Closed-form bounds for an acyclic C₁₄H₁₆ non-Kekulé diradical in the Hubbard model

The molecule is C₁₄H₁₆, with the SMILES [CH2]C(=CC(=C)C=C)C([CH2])=C(C=C)C=C. Its 14 carbons, numbered in that order, have one π orbital each, and the 13 bonds are 1–2–3–4–5, 6–7, 8–9, 10–11–12, 13–14, 2–8, 4–6, 8–10 and 10–13. The Hamiltonian is H = −t Σ hᵢⱼ + U Σ nᵢ↑nᵢ↓, where hᵢⱼ = Σσ (c†ᵢσ cⱼσ + h.c.) hops along a bond. Here t = 1 and U = 6, so energies are in units of t.

We bracket E₀, the lowest energy of this finite lattice model with 14 π electrons, from the bond graph and its spectrum. Working figures are rounded, while bounds come from interval arithmetic.

Bounds are rounded outwards (lower ones down, upper ones up), and working figures to the nearest. Gaps and percentages come from the printed bounds, and a percentage after “at least” is rounded down.

The graph is bipartite, with the seven atoms 1, 3, 5, 6, 8, 11 and 13 on one sublattice and seven on the other, so by Lieb's theorem the ground state has spin 0. Its adjacency matrix A has two zero eigenvalues, and the others are ±x, where y = x² solves y⁶ − 13y⁵ + 62y⁴ − 136y³ + 143y² − 69y + 12 = 0. So x = 2.2420, 1.9055, 1.4836, 1, 0.8574 and 0.6374. Dropping the repulsion gives E₀ ≥ −2Σx ≥ −16.252.

At half filling the repulsion equals 3Σ(nᵢ − 1)². Give each atom all of its repulsion and half of each hop. Its d neighbours act as one orbital with hopping √d/2, so that star's lowest energy is 1.5 − √(2.25 + d). With six of degree 1, four of degree 2 and four of degree 3, E₀ ≥ −6×0.3028 − 4×0.5616 − 4×0.7913 = −7.2284.

Langer and Mattis's bound splits H − 21 by spin, into two copies of Tσ + 1.5Σsᵢ(nᵢσ − ½), where Tσ is one spin's hopping and sᵢ = 2nᵢ,−σ − 1 = ±1 is conserved. With s the diagonal matrix of those signs, each is at least −½tr√(A² + 2.25 − 1.5(As + sA)). Changing sign on one sublattice reverses only the last term, so by concavity it can be dropped:
E₀ ≥ 21 − tr√(A² + 2.25) ≈ 21 − 2(2.6975 + 2.4251 + 2.1098 + 1.8028 + 1.7278 + 1.6298) − 2×1.5 = −6.7856, and the certified bound is E₀ ≥ −6.786.

For upper bounds, let the two spins fill the negative levels of −A with opposite staggered potentials ±Δ. At Δ = 2.7, with ω = √(x² + Δ²), each eigenvalue ±x contributes −x²/ω to the hopping energy and Δ/ω to the total staggered moment.

x | eigenvalues | ω | x²/ω | Δ/ω
2.2420 | 2 | 3.5095 | 1.4323 | 0.7693
1.9055 | 2 | 3.3047 | 1.0987 | 0.8170
1.4836 | 2 | 3.0808 | 0.7144 | 0.8764
1.0000 | 2 | 2.8792 | 0.3473 | 0.9378
0.8574 | 2 | 2.8329 | 0.2595 | 0.9531
0.6374 | 2 | 2.7742 | 0.1464 | 0.9733
0.0000 | 2 | 2.7000 | 0.0000 | 1.0000

The hopping energy is −7.9972, and the moment per atom is m = 0.90384. Each atom's double occupancy is (1 − mᵢ²)/4, and uneven moments only lower the total, so this spin-density wave's repulsion is at most 21(1 − m²) ≈ 3.8445, and E₀ ≤ −4.152. A self-consistent unrestricted determinant reaches −4.186, with |n↑ − n↓| = 0.95 (1, 5, 9), 0.94 (7, 12, 14), 0.90 (3), 0.89 (6, 11, 13), 0.85 (8, 10) and 0.84 (2, 4) on the atoms in brackets.

A product of singlets puts the two-electron ground state on 2–3, 4–5, 6–7, 8–10, 11–12 and 13–14 (3 − √13 = −0.6056 each), and leaves one electron on each of atoms 1 and 9. The other seven bonds average to zero, so E₀ ≤ −3.633.

With the unrestricted determinant, −6.786 ≤ E₀ ≤ −4.186, a gap of 62% of that state's binding energy from separate atoms. A matrix-product state of bond dimension 200 reaches −5.453, so at least 48% of that gap is on the upper side. Redoing the closed-form constructions at other U gives:

U | E₀ ≥ | ≤ spin-density wave | ≤ product of singlets | gap to the best of these
0.5 | −14.836 | −14.545 | −10.593 | 2.0%
1 | −13.582 | −12.866 | −9.369 | 5.6%
2 | −11.507 | −9.759 | −7.416 | 18%
4 | −8.627 | −5.937 | −4.970 | 45%
8 | −5.537 | −3.171 | −2.832 | 75%
16 | −3.094 | −1.614 | −1.477 | 92%